Quantum bond vibrations in a C₂₂H₁₆ skeleton with one five-membered ring, two six-membered rings and one seven-membered ring

In a Su–Schrieffer–Heeger model without Coulomb terms, 22 π electrons in all, each of spin ½, move on 22 carbon atoms, bonded along 1–2–3–4–5–6–7–8–9–10–11–1, 4–9, 5–12–13–14–15–16–17–18–19–20–21–22–17, 12–16. The one-electron matrix h has −t on each of the 25 bonds, and each t is the coordinate of its own untruncated oscillator, with the potential (t − 1)²/κ and the quantum ω. In units of an unstrained bond's hopping, κ = 0.5 and ω = 0.2. Enclose the ground energy E, counted from the free oscillators' zero-point energy.

Bounds are rounded outwards (lower ones down, upper ones up), and both terms of a bond's energy are rounded so as to lower it. The tables' gaps come from the printed numbers.

At t = 1, det(x + h) = (x − 1)²(x + 1)(x¹⁹ + x¹⁸ − 23x¹⁷ − 23x¹⁶ + 219x¹⁵ + 217x¹⁴ − 1123x¹³ − 1091x¹² + 3378x¹¹ + 3178x¹⁰ − 6078x⁹ − 5454x⁸ + 6370x⁷ + 5340x⁶ − 3585x⁵ − 2707x⁴ + 917x³ + 567x² − 88x − 36). The occupied Hückel levels are −2.464, −2.232, −1.931, −1.685, −1.448, −1.197, −1.159, −1.000, −1.000, −0.494, −0.403, which give −30.026. A Lewis structure that doubles 1–2, 3–4, 5–12, 6–7, 8–9, 10–11, 13–14, 15–16, 17–22, 18–19, 20–21, at t = 1.5, gives E ≤ −11·2.5 = −27.5.

At any geometry the electrons' energy is at least −tr|X|, with X = h − μ, and tr|X| ≤ tr(A + XA⁻¹X)/2 for every matrix A > 0. That is quadratic in the t's, so H lies above a set of softened harmonic oscillators. For μ = 0 and a diagonal A, each atom adds −A/2. A bond gains −ct², with c the mean of 1/A on its two atoms, and its ground energy is −c/(1 − κc) + (ω/2)(√(1 − κc) − 1).
A = 2, as in McClelland's bound, gives E ≥ −22·1 − 25(0.6667 + 0.0134) = −39.0025. Better, take A = 1.9 on the 16 atoms with two bonds and 2.3 on the six atoms with three bonds:
twelve bonds of type 2–2: c = 10/19, 1 − κc = 14/19, energy −0.7143 − 0.0142
eight bonds of type 2–3: c = 210/437, 1 − κc = 332/437, energy −0.6326 − 0.0129
five bonds of type 3–3: c = 10/23, 1 − κc = 18/23, energy −0.5556 − 0.0116
So E ≥ −(16·1.9 + 6·2.3)/2 − 12·0.7285 − 8·0.6455 − 5·0.5672 = −38.842.

From above, relaxing the bonds to t = 1 + κp, with p the bond order, moves the levels to −3.14, −2.88, −2.55, −2.23, −1.89, −1.55, −1.50, −1.34, −1.31, −0.67, −0.55, at an elastic cost of 4.597. From the unrounded levels, that determinant gives E ≤ −34.616, and mixing in states with one phonon and one electron–hole pair gives E ≤ −34.735 (30 ms). The unrounded levels' HOMO–LUMO gap goes from 0.646 to 0.870. The tables give upper minus lower bound relative to the upper bound's gain over Hückel, here 4.709. The choice A = |X|, with μ at the Fermi level, makes the inequality exact at one geometry. At the relaxed one its diagonal is 1.67, 1.73, 1.64, 1.99, 1.99, 1.69, 1.77, 1.68, 2.03, 1.63, 1.74, 1.93, 1.65, 1.70, 1.65, 1.93, 2.05, 1.72, 1.78, 1.75, 1.78, 1.72. The first two rows are worked above, and each later bound is a separate certificate with a full matrix A.
A | E ≥ | gap
a number | −39.0025 | 91%
by number of bonds | −38.842 | 87%
|X| with every t ≈ 1.30 | −35.220 | 10%
|X| at the relaxed geometry | −35.174 | 9.3%
optimized (40 ms) | −35.151 | 8.8%

At the relaxed geometry the comparison potential touches the true one and is convex, so for classical nuclei that geometry is the global minimum (to 10⁻⁶ in energy). The optimized A leaves frequencies of 0.67 to 0.88 times ω. Against the determinant it loses 0.535, 3.4% of that in the potential's minimum and 96.6% in zero-point energy, while the phonon admixture gains 0.119. Uncertified:
bonds | Hückel p | relaxed t | mean t in the lower bound
1–2 | 0.64 | 1.32 | 1.32
1–11 | 0.62 | 1.31 | 1.30
2–3, 13–14 | 0.66 | 1.33 | 1.33
3–4 | 0.58 | 1.29 | 1.28
4–5 | 0.50 | 1.25 | 1.25
4–9 | 0.49 | 1.24 | 1.24
5–6 | 0.64 | 1.33 | 1.32
5–12 | 0.43 | 1.20 | 1.21
6–7 | 0.63 | 1.31 | 1.31
7–8 | 0.69 | 1.35 | 1.34
8–9 | 0.57 | 1.28 | 1.28
9–10 | 0.54 | 1.27 | 1.26
10–11 | 0.68 | 1.35 | 1.34
12–13 | 0.59 | 1.30 | 1.29
12–16 | 0.53 | 1.27 | 1.26
14–15 | 0.64 | 1.32 | 1.31
15–16 | 0.62 | 1.32 | 1.31
16–17 | 0.39 | 1.18 | 1.19
17–18, 17–22 | 0.61 | 1.31 | 1.30
18–19, 21–22 | 0.68 | 1.34 | 1.34
19–20, 20–21 | 0.66 | 1.33 | 1.32

one change | range of relaxed t | E ≥, relaxed A | E ≥, optimized A | E ≤ | gap
ω = 0.03 | as above | −34.700 | −34.699 | −34.635 | 1.4%
ω = 0.3 | as above | −35.453 | −35.405 | −34.785 | 13%
ω = 0.5 | as above | −36.011 | −35.895 | −34.875 | 21%
ω = 1 | as above | −37.406 | −37.040 | −35.050 | 40%
κ = 0.1 | 1.04 to 1.07 | −31.068 | −31.066 | −30.972 | 9.9%
κ = 0.2 | 1.08 to 1.14 | −32.103 | −32.097 | −31.916 | 9.6%
κ = 0.3 | 1.11 to 1.21 | −33.131 | −33.121 | −32.857 | 9.3%
κ = 1.2 | 1.39 to 1.88 | unstable | −42.155 | −41.277 | 7.8%
κ = 1.5 | 1.46 to 2.12 | unstable | −45.143 | −44.075 | 7.6%